Temple's inequality for Rydberg atoms with blockade on a graph of seven sites and twelve bonds

The bonds ⟨ij⟩ are 1–2, 1–3, 2–3, 2–4, 2–5, 3–5, 3–6, 3–7, 4–5, 5–6, 5–7, 6–7. Each atom is 0 or 1 (excited, at energy δ), and bonded atoms are never both excited. Each allowed flip has amplitude −g. Enclose the lowest eigenvalue E₀ for
  (a) g = 1; δ = −6
  (b) g = 1; δ = −2

Bounds on energies and overlaps are rounded outwards (lower ones down, upper ones up). Percentages come from the rounded numbers as printed.

(a) No off-diagonal element is positive, so by Perron–Frobenius some ground state is nonnegative and has every symmetry. Up to the site permutations (6 7) and (1 4)(3 5), the amplitudes (with their weights) are ψ₁ on 0000000 (1), ψ₂ on 1000000 (2), ψ₃ on 0100000 (1), ψ₄ on 0010000 (2), ψ₅ on 0000010 (2), ψ₆ on 1001000 (1), ψ₇ on 1000100 (2), ψ₈ on 1000010 (4), ψ₉ on 0100010 (2), ψ₁₀ on 1001010 (2). The weight w counts the configurations that share an amplitude. H is symmetric for the squared norm Σ wψ², and ⟨H⟩ = Σ wψ(Hψ)/Σ wψ². On the amplitudes, H acts as
  (Hψ)₁ = −2ψ₂ − ψ₃ − 2ψ₄ − 2ψ₅
  (Hψ)₂ = −ψ₁ − 6ψ₂ − ψ₆ − ψ₇ − 2ψ₈
  (Hψ)₃ = −ψ₁ − 6ψ₃ − 2ψ₉
  (Hψ)₄ = −ψ₁ − 6ψ₄ − ψ₇
  (Hψ)₅ = −ψ₁ − 6ψ₅ − 2ψ₈ − ψ₉
  (Hψ)₆ = −2ψ₂ − 12ψ₆ − 2ψ₁₀
  (Hψ)₇ = −ψ₂ − ψ₄ − 12ψ₇
  (Hψ)₈ = −ψ₂ − ψ₅ − 12ψ₈ − ψ₁₀
  (Hψ)₉ = −ψ₃ − ψ₅ − 12ψ₉
  (Hψ)₁₀ = −ψ₆ − 2ψ₈ − 18ψ₁₀

Delete row and column 10. What is left maps (1, 3, 1, 1, 2, 5, 4, 5, 3) to (−13, −38, −13, −11, −26, −66, −52, −65, −39), so none of its levels is below the smallest entry-by-entry ratio of the second vector to the first (Barta). By interlacing, the second level of these equations is at least β = −66/5. Then ⟨(H − E₀)(H − β)⟩ ≥ 0 gives E₀ ≥ ⟨H⟩ − σ²/(β − ⟨H⟩), for a state of variance σ² with ⟨H⟩ < β (Temple), while E₀ ≤ ⟨H⟩.

ψ = (0, 0, 0, 0, 0, 1, 0, 1, 0, 4) has Hψ = (0, −3, 0, 0, −2, −20, 0, −16, 0, −75), and
  ⟨ψ|ψ⟩ = 1 + 4 + 32 = 37
  ⟨ψ|Hψ⟩ = −20 − 64 − 600 = −684
  ⟨Hψ|Hψ⟩ = 18 + 8 + 400 + 1024 + 11250 = 12700
So ⟨H⟩ = −684/37 ≤ −18.4864 and σ² = 12700/37 − (684/37)² ≈ 1.4931. In terms of the three sums, Temple's bound is (β⟨ψ|Hψ⟩ − ⟨Hψ|Hψ⟩)/(β⟨ψ|ψ⟩ − ⟨ψ|Hψ⟩), so E₀ ≥ [−(66/5)·(−684) − 12700]/[−(66/5)·37 + 684] = −9178/489 ≥ −18.7690.

ψ = (0, 1, 0, 0, 0, 4, 0, 2, 0, 13) has Hψ = (−2, −14, 0, 0, −4, −76, −1, −38, 0, −242), and
  ⟨ψ|ψ⟩ = 2 + 16 + 16 + 338 = 372
  ⟨ψ|Hψ⟩ = −28 − 304 − 304 − 6292 = −6928
  ⟨Hψ|Hψ⟩ = 4 + 392 + 32 + 5776 + 2 + 5776 + 117128 = 129110
So ⟨H⟩ = −6928/372 = −1732/93 ≤ −18.6236 and σ² = 129110/372 − (6928/372)² ≈ 0.2293. Then E₀ ≥ [−(66/5)·(−6928) − 129110]/[−(66/5)·372 + 6928] ≥ −18.6660. This state's squared overlap with the ground state is at least (β − ⟨H⟩)/(β − E₀) (Eckart), and so by the lower bound at least 0.992.

Hence −18.6660 ≤ E₀ ≤ −18.6236, a gap of 6.8% of the trial energy's depth below the best unsymmetrized configuration (at −18). Numerically (uncertified) E₀ ≈ −18.6417, so the lower bound has 57% of the slack.

(b) Now
  (Hψ)₁ = −2ψ₂ − ψ₃ − 2ψ₄ − 2ψ₅
  (Hψ)₂ = −ψ₁ − 2ψ₂ − ψ₆ − ψ₇ − 2ψ₈
  (Hψ)₃ = −ψ₁ − 2ψ₃ − 2ψ₉
  (Hψ)₄ = −ψ₁ − 2ψ₄ − ψ₇
  (Hψ)₅ = −ψ₁ − 2ψ₅ − 2ψ₈ − ψ₉
  (Hψ)₆ = −2ψ₂ − 4ψ₆ − 2ψ₁₀
  (Hψ)₇ = −ψ₂ − ψ₄ − 4ψ₇
  (Hψ)₈ = −ψ₂ − ψ₅ − 4ψ₈ − ψ₁₀
  (Hψ)₉ = −ψ₃ − ψ₅ − 4ψ₉
  (Hψ)₁₀ = −ψ₆ − 2ψ₈ − 6ψ₁₀

Delete row and column 10. What is left maps (4, 5, 3, 2, 4, 5, 4, 4, 4) to (−25, −31, −18, −12, −24, −30, −23, −25, −23), so β = −25/4.

ψ = (1, 1, 0, 0, 1, 3, 0, 2, 0, 4) has Hψ = (−4, −10, −1, −1, −7, −22, −1, −14, −1, −31), and
  ⟨ψ|ψ⟩ = 1 + 2 + 2 + 9 + 16 + 32 = 62
  ⟨ψ|Hψ⟩ = −4 − 20 − 14 − 66 − 112 − 248 = −464
  ⟨Hψ|Hψ⟩ = 16 + 200 + 1 + 2 + 98 + 484 + 2 + 784 + 2 + 1922 = 3511
So ⟨H⟩ = −464/62 = −232/31 ≤ −7.4838 and σ² = 3511/62 − (464/62)² ≈ 0.6207. Then E₀ ≥ [−(25/4)·(−464) − 3511]/[−(25/4)·62 + 464] = −1222/153 ≥ −7.9870.

ψ = (3, 5, 1, 1, 3, 12, 2, 7, 1, 16) has Hψ = (−19, −41, −7, −7, −24, −90, −14, −52, −8, −122), and
  ⟨ψ|ψ⟩ = 9 + 50 + 1 + 2 + 18 + 144 + 8 + 196 + 2 + 512 = 942
  ⟨ψ|Hψ⟩ = −57 − 410 − 7 − 14 − 144 − 1080 − 56 − 1456 − 16 − 3904 = −7144
  ⟨Hψ|Hψ⟩ = 361 + 3362 + 49 + 98 + 1152 + 8100 + 392 + 10816 + 128 + 29768 = 54226
So ⟨H⟩ = −7144/942 = −3572/471 ≤ −7.5838 and σ² = 54226/942 − (7144/942)² ≈ 0.0498. Then E₀ ≥ [−(25/4)·(−7144) − 54226]/[−(25/4)·942 + 7144] = −2736/359 ≥ −7.6212. This state's squared overlap with the ground state is at least 0.972.

Hence −7.6212 ≤ E₀ ≤ −7.5838, a gap of 2.4% of the trial energy's depth below the best unsymmetrized configuration (at −6). Numerically E₀ ≈ −7.5904, so the lower bound has 82% of the slack.